Casimir bounds for Cu₁₂Ni₃ as a triangle between two hexagons

Sites 1…12 are Cu²⁺ (s = 1/2); sites 13, 14, 15 are Ni²⁺ (s = 1). H = Σ J Sᵢ·Sⱼ over 24 bonds (model values, cm⁻¹):
J = 100 on 1–3, 1–5, 3–5, 7–9, 7–11, 9–11
J = 40 on 2–13, 4–14, 6–15, 8–13, 10–14, 12–15
J = 30 on 1–2, 3–4, 5–6, 7–8, 9–10, 11–12
J = −10 on 1–6, 2–3, 4–5, 7–12, 8–9, 10–11
Bound E₀, the lowest of its 110,592 energies, by splitting H into solvable pieces.

Bounds are rounded outwards (lower ones down, upper ones up). Gaps, the slack and its shares come from the printed numbers.

If H is a sum of pieces, E₀ is at least the sum of their lowest eigenvalues. S(A) sums the spins on the sites A, so S(A)² = Σ s(s+1) + 2Σ Sᵢ·Sⱼ. Two such spins of sizes a and b, coupled to c (written a ⊗ b → c), have S(A)·S(B) = [c(c+1) − a(a+1) − b(b+1)]/2. Images are under the 6 symmetries generated by (1 3 5)(2 4 6)(7 9 11)(8 10 12)(13 14 15) and (1 7)(2 8)(3 9)(4 10)(5 11)(6 12).

Minimizing each bond, E₀ ≥ −6×30×(1/2)×(1/2 + 1) − 6×100×(1/2)×(1/2 + 1) − 6×10×(1/2)×(1/2) − 6×40×(1/2)×(1 + 1) = −840. That would need S₁·S(2,3,5) = −3×0.75 = −2.25, below its minimum −1.25.

A star is a site with some of its neighbours. A linear program shares the couplings among stars:
  30 S₁·S(2,3,5) ≥ −30×(1/2)×(3/2 + 1) = −37.5 [6 images]
  20 S₁·S(3,5) ≥ −20×(1/2)×(1 + 1) = −20; likewise S₃·S(1,5), S₅·S(1,3), S₇·S(9,11), S₉·S(7,11) and S₁₁·S(7,9)
  40 S₁₃·S(2,8) ≥ −40×1×(1 + 1) = −80; likewise S₁₄·S(4,10) and S₁₅·S(6,12)
  −10 S₁·S₆ ≥ −10×(1/2)×(1/2) = −2.5; likewise S₂·S₃, S₄·S₅, S₇·S₁₂, S₈·S₉ and S₁₀·S₁₁
Pairs in several pieces get their full J: 2×30 + 2×20 = 100 on 1–3 (and pairs equivalent by symmetry). So E₀ ≥ −6×37.5 − 6×20 − 3×80 − 6×2.5 = −600. No weights do better: ⟨Sᵢ·Sⱼ⟩ = −0.25 on 1–2, 3–4, 5–6, 7–8, 9–10, 11–12; −0.5 on 1–3, 1–5, 3–5, 7–9, 7–11, 9–11; 0.25 on 1–6, 2–3, 4–5, 7–12, 8–9, 10–11; −1 on 2–13, 4–14, 6–15, 8–13, 10–14, 12–15 obeys all such inequalities at this energy. But it makes S(1,3,5)² = 2.25 + 2×(−3×0.5) = −0.75, below its minimum 0.75.

Adding triangles:
  50 S(1,3,5)² ≥ 50×(1/2)×(3/2) = 37.5; likewise S(7,9,11)²
  30 S₂·S(1,13) ≥ −30×(1/2)×(3/2 + 1) = −37.5; likewise S₄·S(3,14), S₆·S(5,15), S₈·S(7,13), S₁₀·S(9,14) and S₁₂·S(11,15)
  10 S₁₃·S(2,8) ≥ −10×1×(1 + 1) = −20; likewise S₁₄·S(4,10) and S₁₅·S(6,12)
  −10 S₁·S₆ ≥ −10×(1/2)×(1/2) = −2.5; likewise S₂·S₃, S₄·S₅, S₇·S₁₂, S₈·S₉ and S₁₀·S₁₁
Pairs in several pieces get their full J: 30 + 10 = 40 on 2–13 (and pairs equivalent by symmetry). Subtract the squares' s(s+1) terms, 300×0.75 = 225. So E₀ ≥ 2×37.5 − 6×37.5 − 3×20 − 6×2.5 − 225 = −450. Bicliques such as S(1,3)·S(2,5) gain nothing.

Any state's mean energy bounds E₀ from above. A collinear state with 2, 3, 6, 8, 9, 12, 14 down frustrates 1–5, 1–6, 7–11, 7–12 and gives −4×25 − 6×20 − 6×7.5 − 4×2.5 + 2×2.5 + 2×25 = −220. In a coupled state Sᵢ acts as gᵢS(A) (projection theorem), with g = 1 at first. Joining A to B adds the energy K times the product S(A)·S(B), where K = Σ J gᵢgⱼ over the bonds between them:
  Align S(2,8) to 1: g = 1/2.
  Align S(3,14) to 3/2: g = 1/3 for s = 1/2 and 2/3 for s = 1.
  Align S(6,12) to 1: g = 1/2.
  S₁ with S₅, 1/2 ⊗ 1/2 → 0: product (0 − 0.75 − 0.75)/2 = −0.75, K = 100, energy −75.
  S(6,12) with S₁₅, 1 ⊗ 1 → 0: product (0 − 2 − 2)/2 = −2, K = 2×40×(1/2) = 40, energy −80.
  S(2,8) with S₁₃, 1 ⊗ 1 → 0: product (0 − 2 − 2)/2 = −2, K = 2×40×(1/2) = 40, energy −80.
  S₇ with S₁₁, 1/2 ⊗ 1/2 → 0: product (0 − 0.75 − 0.75)/2 = −0.75, K = 100, energy −75.
  S(3,14) with S₄, 3/2 ⊗ 1/2 → 1: product (2 − 3.75 − 0.75)/2 = −1.25, K = 30×(1/3) + 40×(2/3) = 110/3, energy −275/6; g scales by (3.75 − 1.25)/2 = 5/4 and −1/4.
  S(3,4,14) with S₉, 1 ⊗ 1/2 → 3/2: product (3.75 − 2 − 0.75)/2 = 0.5, K = 0, energy 0; g scales by (2 + 0.5)/3.75 = 2/3 and 1/3.
  S(3,4,9,14) with S₁₀, 3/2 ⊗ 1/2 → 1: product (2 − 3.75 − 0.75)/2 = −1.25, K = 30×(1/3) + 40×(5/9) = 290/9, energy −725/18.
So E₀ ≤ −2×75 − 2×80 − 275/6 − 725/18 = −3565/9, with S = 1 carried by S(3,4,9,10,14).

method | certified E₀ | relative gap to −415.84
24 bonds | ≥ −840.00 | 102%
+ 93 stars | ≥ −600.00 | 44%
+ 8 triangles | ≥ −450.00 | 8.2%
+ 6 bicliques | ≥ −450.00 | 8.2%
+ mixtures of S(A)², S(B)², S(A)·S(B) on pairs, ≤ 6 connected sites, stars or bicliques (0.2 s) | ≥ −448.93 | 8.0%
SDP, ⟨O†O⟩ ≥ 0 for O linear in the spins (19 moments, <0.1 s) | ≥ −681.19 | 64%
SDP, O quadratic (762 moments, 2 s) | ≥ −424.05 | 2.0%
collinear | ≤ −220.00 | 47%
coupled | ≤ −396.11 | 4.7%
matrix-product state (50 multiplets kept, S = 0, 1 s) | ≤ −415.84 | 0

Uncertified ⟨Sᵢ·Sⱼ⟩, averaged over images, in the matrix-product state (coupled state in brackets): −0.238 (−0.139) on 1–2, −0.245 (−0.250) on 1–3, 0.106 (0.000) on 1–6, −0.916 (−0.921) on 2–13. The last split's slack, −415.84 + 450 = 34.16, divides among its pieces by how far their means in that state (from unrounded correlations) exceed their minima:
piece | mean | minimum | share with images
30 S₂·S(1,13) | −34.63 | −37.5 | 50%
−10 S₁·S₆ | −1.06 | −2.5 | 25%
10 S₁₃·S(2,8) | −18.33 | −20 | 15%
50 S(1,3,5)² | 39.15 | 37.5 | 10%